A one-dimensional cluster A₂BC with contact forces

The real line holds two bosons A of mass 1, one particle B of mass 9 and one particle C of mass 1. H = Σpᵢ²/2mᵢ + Σgᵢⱼδ(xᵢ − xⱼ) over six pairs (ħ = 1), where g(AA) = −4, g(AB) = −4, g(AC) = 0 and g(BC) = −3. Is A₂BC stable, and where is the bottom E of its spectrum?

Decimal bounds, including those on the margin of stability, are rounded outwards (lower ones down, upper ones up). Percentages come from the printed bounds.

A pair of reduced mass μ has the cusp exp(−κ|x|), with κ = −μg: κ(AA) = 4 × 1/2 = 2, κ(AB) = 4 × 9/10 = 18/5, κ(AC) = 0 × 1/2 = 0 and κ(BC) = 3 × 9/10 = 27/10. So A₂ is bound at −½ × 2 × 4 = −4, AB is bound at −½ × 18/5 × 4 = −36/5 and BC is bound at −½ × 27/10 × 3 = −81/20.

Hall–Post: the internal kinetic energy is the sum of the pairs' relative ones with weights (mᵢ + mⱼ)/12, and each weight divides that pair's energy. That gives E ≥ −4/(1/6) − 2 × (36/5)/(5/6) − (81/20)/(5/6) = −2307/50 = −46.1400.

Barta: E is at least the least Hψ/ψ of any positive ψ. The product ψ of the six cusps cancels every δ, and decays in each gap at the rate a = Σκ of the pairs spanning it. With vᵢ = −∂ᵢ ln ψ/mᵢ, the six orderings up to reflection have
ordering | a | v | Hψ/ψ = −Σ½mv² | probability, rounded to sum to 1
AABC | 28/5, 36/5, 27/10 | −28/5, −8/5, 1/2, 27/10 | −392/25 − 32/25 − 9/8 − 729/200 = −2173/100 | 0.3044
AACB | 28/5, 36/5, 99/10 | −28/5, −8/5, −27/10, 11/10 | −392/25 − 32/25 − 729/200 − 1089/200 = −521/20 | 0.0830
ABAC | 28/5, 83/10, 27/10 | −28/5, −3/10, 28/5, 27/10 | −392/25 − 81/200 − 392/25 − 729/200 = −3541/100 | 0.2640
ABCA | 28/5, 83/10, 28/5 | −28/5, −3/10, 27/10, 28/5 | −392/25 − 81/200 − 729/200 − 392/25 = −3541/100 | 0.1273
ACAB | 28/5, 83/10, 99/10 | −28/5, −27/10, −8/5, 11/10 | −392/25 − 729/200 − 32/25 − 1089/200 = −521/20 | 0.0720
BAAC | 99/10, 83/10, 27/10 | −11/10, 8/5, 28/5, 27/10 | −1089/200 − 32/25 − 392/25 − 729/200 = −521/20 | 0.1493
The least value, in ABAC and ABCA, proves E ≥ −3541/100 = −35.4100. The probabilities go as 1/Πa, and averaging with their unrounded values gives E ≤ −13063/460 ≤ −28.3978.

The v need not be a gradient. Squaring ∂ᵢ + mᵢvᵢ proves E ≥ −max Σ½mv² whenever the separation speeds of two neighbours, before and after their exchange, add up to at least −2g: 8 for AA, 8 for AB, 0 for AC and 6 for BC. The optimum rounds to this, with v reversed and negated in mirror images.
ordering | v | Σ½mv²
AABC | −6.3, −2.3, 0.62, 3.03 | 28.81025
AACB | −5.98, −1.98, −2.44, 1.15 | 28.76845
ABAC | −5.21, −0.24, 4.84, 2.53 | 28.7445
ABCA | −4.95, −0.31, 2.69, 5 | 28.80175
ACAB | −5.77, −2.64, −2.18, 1.18 | 28.77325
BAAC | −1.16, 1.87, 5.87, 2.74 | 28.7859
In ABAC, for instance, AB has 4.97 + 3.03 = 8 with BAAC, BA has 5.08 + 2.92 = 8 with AABC and AC has −2.31 + 2.31 = 0 with ABCA. Hence E ≥ −28.81025.

For an upper bound, let the rate in a gap depend freely on the two groups that it separates: a = 5.6 for A–ABC, 10.1 for B–A₂C, 2.8 for C–A₂B, 7.8 for A₂–BC and 8.1 for AB–AC.
ordering | probability, rounded to sum to 1 | v | Σ½mv² | contacts Σga
AABC | 0.2839 | −5.6, −2.2, 5/9, 2.8 | 23.41 | −22.4 − 31.2 − 8.4 = −62
AACB | 0.0787 | −5.6, −2.2, −2.3, 101/90 | 26.41 | −22.4 − 30.3 = −52.7
ABAC | 0.2733 | −5.6, −5/18, 5.3, 2.8 | 33.99 | −22.4 − 32.4 = −54.8
ABCA | 0.1367 | −5.6, −5/18, 2.5, 5.6 | 34.83 | −22.4 − 24.3 = −46.7
ACAB | 0.0758 | −5.6, −2.5, −2, 101/90 | 26.47 | −40.4
BAAC | 0.1516 | −101/90, 2, 5.3, 2.8 | 25.63 | −40.4 − 32.4 = −72.8
The unrounded entries give E ≤ −28.5395, and sums of 3, 8 and 24 such functions, with identical particles told apart and then symmetrized, give −28.5684, −28.6303 and −28.6506 (0.89 s).

Against E ≤ −28.6506, relative gaps are 61% for Hall–Post, 24% for Barta and 0.45% for the unrounded v, whose bound is −28.7800 (9 ms). Uncertified, the optimum's multipliers (and the trial state) give probability 0.299 (0.282) to ABAC, 0.256 (0.271) to AABC and 0.149 (0.152) to BAAC, the trial state's three likeliest orderings, while ⟨δ⟩ is 3.34 (3.28) for AA, 4.51 (4.50) for AB, 1.76 (1.78) for AC and 2.72 (2.72) for BC.

The same bound on the fragments gives thresholds of at least −24.7009 for C + A₂B, at least −11.2761 for A + ABC, −161/20 for A₂ + BC, −36/5 for AB + AC and at least −4.0001 for B + A₂C. So A₂BC is stable, by at least 3.9497, or about 14% of |E|.